Ground-state bootstrap of two coupled Kerr oscillators with two-photon driving

Bosonic modes a and b have, with no cut-off on the number of quanta,
  H = a†²a² + 2a†a − 3(a†² + a²) + b†²b² + 2b†b − 3(b†² + b²) − (a†b + b†a).
Bound its lowest eigenvalue E₀ on both sides.

Bounds, including derived ones, are rounded outwards (lower ones down, upper ones up). Widths and growth factors come from the printed numbers, and keep two significant digits.

Means are taken in a ground state, averaged over (a, b) → (−a, −b), (a, b) → (b, a) and complex conjugation, so they are real. The equations of motion are
  [a, H] = 2a†a² − 6a† + 2a − b
  [b, H] = 2b†b² − a − 6b† + 2b
Stationarity, ⟨[O, H]⟩ = 0, gives
  O = a²: 4⟨a†a³⟩ + 6⟨a²⟩ − 12⟨a†a⟩ − 2⟨ab⟩ − 6 = 0
  O = ab: 2⟨a†a²b⟩ + 2⟨b†ab²⟩ − ⟨a²⟩ + 4⟨ab⟩ − 12⟨b†a⟩ − ⟨b²⟩ = 0
  O = b²: 4⟨b†b³⟩ − 2⟨ab⟩ + 6⟨b²⟩ − 12⟨b†b⟩ − 6 = 0
No operator lowers the ground energy, so ⟨O†[H, O]⟩ ≥ 0:
  O = a: −2⟨a†²a²⟩ + 6⟨a²⟩ − 2⟨a†a⟩ + ⟨b†a⟩ ≥ 0
  O = a†: 2⟨a†²a²⟩ − 6⟨a²⟩ + 6⟨a†a⟩ − ⟨b†a⟩ + 2 ≥ 0
  O = a†a: 12⟨a²⟩ + ⟨b†a⟩ ≥ 0
  O = a†b: 2⟨a†²b†a²b⟩ − 2⟨a†b†²ab²⟩ + ⟨a†b†a²⟩ − 6⟨b†a²b⟩ + 6⟨a†ab²⟩ + 4⟨a†b†ab⟩ − ⟨b†²ab⟩ − 2⟨b†²b²⟩ + ⟨b†a⟩ + 6⟨b²⟩ ≥ 0

For a short certificate, H equals −13.1 + Σ v†Gv, where the positive pivots of G's Gaussian elimination show that it is a sum of squares:
  v = (b², a², 1), G = [1, 0, −2.503; 0, 1, −2.503; −2.503, −2.503, 12.56], pivots ≈ 1.0, 1.0, 0.030
    v†Gv = a†²a² + b†²b² − 2.503(a†² + a²) − 2.503(b†² + b²) + 12.56
  v = (b, a, b†, a†), G = [1.73, −1.18, −0.497, 0; −1.18, 1.73, 0, −0.497; −0.497, 0, 0.27, 0.18; 0, −0.497, 0.18, 0.27], pivots ≈ 1.7, 0.93, 0.0030, 0.0015
    v†Gv = −0.497(a†² + a²) + 2a†a − (a†b + b†a) − 0.497(b†² + b²) + 2b†b + 0.54
So E₀ ≥ −13.1.

By themselves, squares O†O with O above degree 2 add nothing, since their leading terms can't cancel. They count in the rows that impose both ⟨O†O⟩ ≥ 0 and ⟨O†[H, O]⟩ ≥ 0. The table has the least and greatest ⟨H⟩ that the constraints allow, for all O up to a degree, from exactly checked semidefinite duals. The width between them is relative to 0.0543, the best upper bound's gain over the best coherent state, whose energy is about −12.5.

constraints | free moments | lower | upper | width | seconds
squares only | 15 | −13.0600 | none | — | 0.03
both, degree 2 | 21 | −13.0497 | −5.2781 | 140 | 0.06
both, degree 3 | 44 | −12.5664 | −12.0589 | 9.3 | 0.2
both, degree 4 | 78 | −12.554337 | −12.5500 | 0.080 | 1
both, degree 5 | 125 | −12.5542885951 | −12.5521 | 0.040 | 8

A trial state with 30 oscillator states a mode gives E₀ ≤ −12.5542885946. With constraints left out at degree 4, each bound's distance from the opposite end of the best interval, [−12.5542885951, −12.5542885946], grows by the factor in brackets:

restriction | lower | upper
O above degree 2 only annihilates | −12.6234 (×1400) | −9.4728 (×720)
O above degree 2 has at most one creation operator | −12.5562 (×39) | −12.4001 (×36)
no O above degree 2 mixes modes | −12.5568 (×52) | −12.4445 (×26)
⟨O†[H, O]⟩ ≥ 0 only to degree 3, stationarity kept | −12.554345 (×1.2) | −12.5486 (×1.3)
⟨O†O⟩ only to degree 3 | −12.5554 (×23) | −12.5034 (×12)

With ⟨H⟩ at most the trial state's energy, the constraints bound other means, beside uncertified values.

mean of | certified at degree 4 | an optimum with squares only
a†a | [2.43972, 2.44005] | 2.19
a†²a² | [6.23395, 6.23461] | 6.26
a†² + a² | [4.98478, 4.98509] | 5.01
a†b + b†a | [4.87239, 4.87317] | 4.33
a†b† + ab | [4.88541, 4.88596] | 4.65
a†b†ab | [5.99062, 5.99149] | 6.10

The best coherent state, rounded to a = 1.6 and b = 1.6, gives E₀ ≤ −12.4928. The ratio ⟨a†²a²⟩/⟨a†a⟩² is in [1.0470, 1.0475], so the quanta are bunched. The variance of i(a† − a) is in [0.8943, 0.8954], below the vacuum's 1. The covariance of a†a and b†b is positive, in [0.0367, 0.0393].